Ten impenetrable particles of unequal masses

Point particles of masses 2, 1, 4, 1, 4, 1, 4, 2, 4 and 2 keep that order in a hard box of length 1. H = −Σ(1/mᵢ)∂ᵢ², and ψ vanishes at every contact, so this is a billiard in a 10-simplex. Bound its ground energy E, in units of π².

Bounds are rounded outwards (lower ones down, upper ones up). Percentages come from the printed bounds.

Equal masses m are free fermions with E = 385/m, and adding mass lowers E, so 385/4 ≤ E ≤ 385.

Let s₀, …, s₁₀ be the gaps. Their product φ is positive, and its local energy Hφ/φ, whose minimum is a lower bound (Barta), is 1/(s₀s₁) + 2/(s₁s₂) + 1/(2s₂s₃) + 2/(s₃s₄) + 1/(2s₄s₅) + 2/(s₅s₆) + 1/(2s₆s₇) + 1/(s₇s₈) + 1/(2s₈s₉) + 1/(s₉s₁₀). Apply AM–GM with the weights (6, 7, 2, 8, 2, 8, 2, 6, 3, 7)/51. The resulting monomial is least at s = (6, 13, 9, 10, 10, 10, 10, 8, 9, 10, 7)/102, so π²E ≥ 8×51³/(6⁶·7¹⁴·8³⁰·9¹⁸·10⁵⁰·12¹⁵·13¹³·14⁷)^(1/51), or E ≥ 126.1.

Dropping the kinetic energy of every (k + 1)-th particle turns it into a wall that may stand anywhere. A block between walls costs e/length², and by Hölder the blocks together cost at least (Σ∛e)³. Unequal blocks are triangles and tetrahedra, certified by finite elements. Their e and all cube roots are rounded down.

k | frozen particles | blocks' masses and e | cost
1 | 1, 3, 5, 7, 9 | (1) 1; (1) 1; (1) 1; (2) 1/2; (2) 1/2 | (1 + 1 + 1 + 0.793 + 0.793)³ ≥ 96.44
1 | 2, 4, 6, 8, 10 | (2) 1/2; (4) 1/4; (4) 1/4; (4) 1/4; (4) 1/4 | (0.793 + 0.629 + 0.629 + 0.629 + 0.629)³ ≥ 36.23
2 | 1, 4, 7, 10 | (1, 4) 2.812; (4, 1) 2.812; (2, 4) 1.821 | (1.411 + 1.411 + 1.221)³ ≥ 66.08
2 | 2, 5, 8 | (2) 1/2; (4, 1) 2.812; (1, 4) 2.812; (4, 2) 1.821 | (0.793 + 1.411 + 1.411 + 1.221)³ ≥ 113.0
2 | 3, 6, 9 | (2, 1) 3.643; (1, 4) 2.812; (4, 2) 1.821; (2) 1/2 | (1.538 + 1.411 + 1.221 + 0.793)³ ≥ 122.2
3 | 1, 5, 9 | (1, 4, 1) 10.34; (1, 4, 2) 7.895; (2) 1/2 | (2.178 + 1.991 + 0.793)³ ≥ 122.1
3 | 2, 6, 10 | (2) 1/2; (4, 1, 4) 6.027; (4, 2, 4) 4.446 | (0.793 + 1.819 + 1.644)³ ≥ 77.09
3 | 3, 7 | (2, 1) 3.643; (1, 4, 1) 10.34; (2, 4, 2) 5.861 | (1.538 + 2.178 + 1.802)³ ≥ 168.0
3 | 4, 8 | (2, 1, 4) 7.369; (4, 1, 4) 6.027; (4, 2) 1.821 | (1.945 + 1.819 + 1.221)³ ≥ 123.8

Each particle moves in k of its k + 1 rows, so E ≥ 96.44 + 36.23 ≥ 132.6, E ≥ (66.08 + 113.0 + 122.2)/2 ≥ 150.6 and E ≥ (122.1 + 77.09 + 168.0 + 123.8)/3 ≥ 163.6. From above, try Πsᵃ, with a power a for each gap.

gap | adjacent Σ1/m | a | Σ(1/m)/(2a − 1) | mean s
s₀ | 1/2 | 5/4 | 1/3 | 3.5/42 = 0.083
s₁ | 1/2 + 1 = 3/2 | 7/4 | 3/5 | 4.5/42 = 0.107
s₂ | 1 + 1/4 = 5/4 | 3/2 | 5/8 | 4/42 = 0.095
s₃ | 1/4 + 1 = 5/4 | 3/2 | 5/8 | 4/42 = 0.095
s₄ | 1 + 1/4 = 5/4 | 3/2 | 5/8 | 4/42 = 0.095
s₅ | 1/4 + 1 = 5/4 | 3/2 | 5/8 | 4/42 = 0.095
s₆ | 1 + 1/4 = 5/4 | 3/2 | 5/8 | 4/42 = 0.095
s₇ | 1/4 + 1/2 = 3/4 | 5/4 | 1/2 | 3.5/42 = 0.083
s₈ | 1/2 + 1/4 = 3/4 | 5/4 | 1/2 | 3.5/42 = 0.083
s₉ | 1/4 + 1/2 = 3/4 | 5/4 | 1/2 | 3.5/42 = 0.083
s₁₀ | 1/2 | 5/4 | 1/3 | 3.5/42 = 0.083

With Σ(2a + 1) = 42 and the fourth column's sum, Dirichlet's integral gives π²E ≤ 41×40×(707/120)/4. A polynomial factor improves on it:

degree | terms | E ≤ | excess over 168.0 | time
0 | 1 | 244.8 | 46% | 9 ms
1 | 11 | 241.6 | 44% | 10 ms
2 | 66 | 221.7 | 32% | 20 ms
3 | 286 | 216.5 | 29% | 0.2 s

So 168.0 ≤ E ≤ 216.5, where the lower bound is the cost of freezing particles 3 and 7, since each row is a bound by itself. The last trial state has the mean gaps (0.074, 0.106, 0.099, 0.099, 0.099, 0.099, 0.099, 0.084, 0.084, 0.083, 0.074).